Onsager's bound for 60 line charges in a round harmonic trap

60 classical line charges (or point vortices) move in a plane: 20 of kind A (charge q = 1, stiffness s = 1), 10 of kind B (charge q = 1, stiffness s = 2), 20 of kind C (charge q = 1, stiffness s = 3) and 10 of kind D (charge q = 1, stiffness s = 6). A pair at distance r has the energy −qq′ ln r, and the trap gives each particle qsρ²/2, where ρ is its distance from the centre. A charge 10 of the same sign is fixed at the centre. Enclose the lowest energy E₀.

Bounds are rounded outwards (lower ones down, upper ones up). Percentage gaps come from the printed bounds.

Onsager's idea is to smear each charge over a disc of radius a. By Newton's theorem that can only lower the repulsions, and it adds the self-energy q²(1/8 − ½ ln a). The result is a charged fluid, whose energy is convex in its density, so it can't lie below the fluid's equilibrium.

The fluid. A layer that encloses the charge y balances at ρ² = y/s, and adds (y/2)(1 − ln(y/s)) per unit charge, whose integral is y²(3/8 − ¼ ln(y/s)). Stiffer kinds lie inside, with empty gaps between them.
kind | y | ρ | energy
D | 10 to 20 | 1.291 to 1.826 | 4.873
C | 20 to 40 | 2.582 to 3.651 | −396.395
B | 40 to 50 | 4.472 to 5 | −476.004
A | 50 to 70 | 7.071 to 8.367 | −1859.392
The total is −2726.918.

Smearing also raises a particle's trap energy by (1/4)qsa². The two costs are least at a² = q/s, when the disc has the fluid's density, and then total q²(3/8 − ½ ln a). The table uses the unrounded a.
kind | a | cost each | cost in all
A | 1 | 0.375 | 7.500
B | 0.7071 | 0.54829 | 5.483
C | 0.5774 | 0.64965 | 12.993
D | 0.4082 | 0.82294 | 8.229
Subtracting 34.205 gives E₀ ≥ −2761.13.

The best of 300 numerical descents gives −2761.13 ≤ E₀ ≤ −2757.67. Its particles lie at these ρ:
kind | fluid | crystal | 2a | median distance to the nearest particle of any kind
A | 7.07–8.37 | 20 at 7.71 | 2.00 | 2.39
B | 4.47–5.00 | 10 at 4.71 | 1.41 | 1.64
C | 2.58–3.65 | 20 at 3.08–3.20 | 1.15 | 0.99
D | 1.29–1.83 | 10 at 1.55 | 0.82 | 0.96

Overlapping discs account for 0.7% of the gap (uncertified, from unrounded values): 20 CC pairs within 1.15, the closest at 0.99. The rest is the smeared crystal's energy above the fluid's. Relative to Σq² = 60, the gap is 5.8%. Other shapes, each at its best size, do no better:
smearing | lower bound | gap
hollow rings | −2764.03 | 11%
Gaussian clouds | −2762.29 | 7.7%
discs of one radius, 0.612 | −2764.14 | 11%